Temple's inequality for a lattice exciton on a bow tie

The bonds ⟨ij⟩ are 1–2, 1–3, 2–3, 3–4, 3–5, 4–5. An electron hops with amplitude −t and a hole with −t′. They have energy U on the same site and V on bonded sites. Enclose the lowest eigenvalue E₀ for
  (a) t = 1 on 1–2, 4–5 and 2 elsewhere; t′ = 3 on 1–2, 4–5 and 1 elsewhere; U = −2; V = −1
  (b) t = 1 on 1–2, 4–5 and 2 elsewhere; t′ = 1 on 1–2, 4–5 and 4 elsewhere; U = −3; V = −2
  (c) t = 2; t′ = 4; U = −6; V = −1

Bounds on energies and overlaps are rounded outwards (lower ones down, upper ones up). Percentages come from the rounded numbers as printed.

(a) Let ψ depend on the particles' sites, in the order named. No off-diagonal element is positive, so by Perron–Frobenius some ground state is nonnegative and has every symmetry. Up to the site permutations (1 4 2 5) and (1 2), the amplitudes (with their weights) are ψ₁ on [1,1] (4), ψ₂ on [1,2] (4), ψ₃ on [1,3] (4), ψ₄ on [1,4] (8), ψ₅ on [3,1] (4), ψ₆ on [3,3] (1). The weight w counts the configurations that share an amplitude. H is symmetric for the squared norm Σ wψ², and ⟨H⟩ = Σ wψ(Hψ)/Σ wψ². On the amplitudes, H acts as
  (Hψ)₁ = −2ψ₁ − 4ψ₂ − ψ₃ − 2ψ₅
  (Hψ)₂ = −4ψ₁ − ψ₂ − ψ₃ − 2ψ₅
  (Hψ)₃ = −ψ₁ − ψ₂ − 2ψ₃ − 2ψ₄ − 2ψ₆
  (Hψ)₄ = −ψ₃ − 4ψ₄ − 2ψ₅
  (Hψ)₅ = −2ψ₁ − 2ψ₂ − 4ψ₄ − 4ψ₅ − ψ₆
  (Hψ)₆ = −8ψ₃ − 4ψ₅ − 2ψ₆

Delete row and column 5. What is left maps (2, 2, 3, 1, 5) to (−15, −13, −22, −7, −34), so none of its levels is below the smallest entry-by-entry ratio of the second vector to the first (Barta). By interlacing, the second level of these equations is at least β = −15/2. Then ⟨(H − E₀)(H − β)⟩ ≥ 0 gives E₀ ≥ ⟨H⟩ − σ²/(β − ⟨H⟩), for a state of variance σ² with ⟨H⟩ < β (Temple), while E₀ ≤ ⟨H⟩.

ψ = (1, 1, 1, 1, 2, 2) has Hψ = (−11, −10, −10, −9, −18, −20), and
  ⟨ψ|ψ⟩ = 4 + 4 + 4 + 8 + 16 + 4 = 40
  ⟨ψ|Hψ⟩ = −44 − 40 − 40 − 72 − 144 − 40 = −380
  ⟨Hψ|Hψ⟩ = 484 + 400 + 400 + 648 + 1296 + 400 = 3628
So ⟨H⟩ = −380/40 = −19/2 = −9.5 and σ² = 3628/40 − (380/40)² = 0.45. In terms of the three sums, Temple's bound is (β⟨ψ|Hψ⟩ − ⟨Hψ|Hψ⟩)/(β⟨ψ|ψ⟩ − ⟨ψ|Hψ⟩), so E₀ ≥ [−(15/2)·(−380) − 3628]/[−(15/2)·40 + 380] = −9.725.

ψ = (9, 8, 8, 6, 13, 15) has Hψ = (−84, −78, −75, −58, −125, −146), and
  ⟨ψ|ψ⟩ = 324 + 256 + 256 + 288 + 676 + 225 = 2025
  ⟨ψ|Hψ⟩ = −3024 − 2496 − 2400 − 2784 − 6500 − 2190 = −19394
  ⟨Hψ|Hψ⟩ = 28224 + 24336 + 22500 + 26912 + 62500 + 21316 = 185788
So ⟨H⟩ = −19394/2025 ≤ −9.5772 and σ² = 185788/2025 − (19394/2025)² ≈ 0.0228. Then E₀ ≥ [−(15/2)·(−19394) − 185788]/[−(15/2)·2025 + 19394] ≥ −9.5883. This state's squared overlap with the ground state is at least (β − ⟨H⟩)/(β − E₀) (Eckart), and so by the lower bound at least 0.994.

Hence −9.5883 ≤ E₀ ≤ −9.5772, a gap of 0.15% of the trial energy's depth below the best unsymmetrized configuration (at −2). Numerically (uncertified) E₀ ≈ −9.5796, so the lower bound has 78% of the slack.

(b) Now
  (Hψ)₁ = −3ψ₁ − 2ψ₂ − 4ψ₃ − 2ψ₅
  (Hψ)₂ = −2ψ₁ − 2ψ₂ − 4ψ₃ − 2ψ₅
  (Hψ)₃ = −4ψ₁ − 4ψ₂ − 3ψ₃ − 8ψ₄ − 2ψ₆
  (Hψ)₄ = −4ψ₃ − 2ψ₄ − 2ψ₅
  (Hψ)₅ = −2ψ₁ − 2ψ₂ − 4ψ₄ − 3ψ₅ − 4ψ₆
  (Hψ)₆ = −8ψ₃ − 16ψ₅ − 3ψ₆

Delete row and column 3. What is left maps (1, 1, 1, 3, 5) to (−11, −10, −8, −37, −63), so β = −63/5.

ψ = (1, 1, 2, 1, 2, 4) has Hψ = (−17, −16, −30, −14, −30, −60), and
  ⟨ψ|ψ⟩ = 4 + 4 + 16 + 8 + 16 + 16 = 64
  ⟨ψ|Hψ⟩ = −68 − 64 − 240 − 112 − 240 − 240 = −964
  ⟨Hψ|Hψ⟩ = 1156 + 1024 + 3600 + 1568 + 3600 + 3600 = 14548
So ⟨H⟩ = −964/64 = −241/16 = −15.0625 and σ² = 14548/64 − (964/64)² ≈ 0.4336. Then E₀ ≥ [−(63/5)·(−964) − 14548]/[−(63/5)·64 + 964] = −3002/197 ≥ −15.2386.

ψ = (4, 4, 7, 3, 7, 14) has Hψ = (−62, −58, −105, −48, −105, −210), and
  ⟨ψ|ψ⟩ = 64 + 64 + 196 + 72 + 196 + 196 = 788
  ⟨ψ|Hψ⟩ = −992 − 928 − 2940 − 1152 − 2940 − 2940 = −11892
  ⟨Hψ|Hψ⟩ = 15376 + 13456 + 44100 + 18432 + 44100 + 44100 = 179564
So ⟨H⟩ = −11892/788 = −2973/197 ≤ −15.0913 and σ² = 179564/788 − (11892/788)² ≈ 0.1236. Then E₀ ≥ [−(63/5)·(−11892) − 179564]/[−(63/5)·788 + 11892] ≥ −15.1410. This state's squared overlap with the ground state is at least 0.980.

Hence −15.1410 ≤ E₀ ≤ −15.0913, a gap of 0.41% of the trial energy's depth below the best unsymmetrized configuration (at −3). Numerically E₀ ≈ −15.1003, so the lower bound has 82% of the slack.

(c) Now
  (Hψ)₁ = −6ψ₁ − 6ψ₂ − 4ψ₃ − 2ψ₅
  (Hψ)₂ = −6ψ₁ − ψ₂ − 4ψ₃ − 2ψ₅
  (Hψ)₃ = −4ψ₁ − 4ψ₂ − 3ψ₃ − 8ψ₄ − 2ψ₆
  (Hψ)₄ = −4ψ₃ − 6ψ₄ − 2ψ₅
  (Hψ)₅ = −2ψ₁ − 2ψ₂ − 4ψ₄ − 5ψ₅ − 4ψ₆
  (Hψ)₆ = −8ψ₃ − 16ψ₅ − 6ψ₆

Delete row and column 5. What is left maps (4, 3, 5, 3, 5) to (−62, −47, −77, −38, −70), so β = −47/3.

ψ = (2, 1, 2, 1, 2, 4) has Hψ = (−30, −25, −34, −18, −36, −72), and
  ⟨ψ|ψ⟩ = 16 + 4 + 16 + 8 + 16 + 16 = 76
  ⟨ψ|Hψ⟩ = −240 − 100 − 272 − 144 − 288 − 288 = −1332
  ⟨Hψ|Hψ⟩ = 3600 + 2500 + 4624 + 2592 + 5184 + 5184 = 23684
So ⟨H⟩ = −1332/76 = −333/19 ≤ −17.5263 and σ² = 23684/76 − (1332/76)² ≈ 4.4598. Then E₀ ≥ [−(47/3)·(−1332) − 23684]/[−(47/3)·76 + 1332] = −1056/53 ≥ −19.9246.

ψ = (5, 4, 6, 3, 6, 12) has Hψ = (−90, −70, −102, −54, −108, −216), and
  ⟨ψ|ψ⟩ = 100 + 64 + 144 + 72 + 144 + 144 = 668
  ⟨ψ|Hψ⟩ = −1800 − 1120 − 2448 − 1296 − 2592 − 2592 = −11848
  ⟨Hψ|Hψ⟩ = 32400 + 19600 + 41616 + 23328 + 46656 + 46656 = 210256
So ⟨H⟩ = −11848/668 = −2962/167 ≤ −17.7365 and σ² = 210256/668 − (11848/668)² ≈ 0.1701. Then E₀ ≥ [−(47/3)·(−11848) − 210256]/[−(47/3)·668 + 11848] ≥ −17.8188. This state's squared overlap with the ground state is at least 0.961.

Hence −17.8188 ≤ E₀ ≤ −17.7365, a gap of 0.70% of the trial energy's depth below the best unsymmetrized configuration (at −6). Numerically E₀ ≈ −17.7483, so the lower bound has 86% of the slack.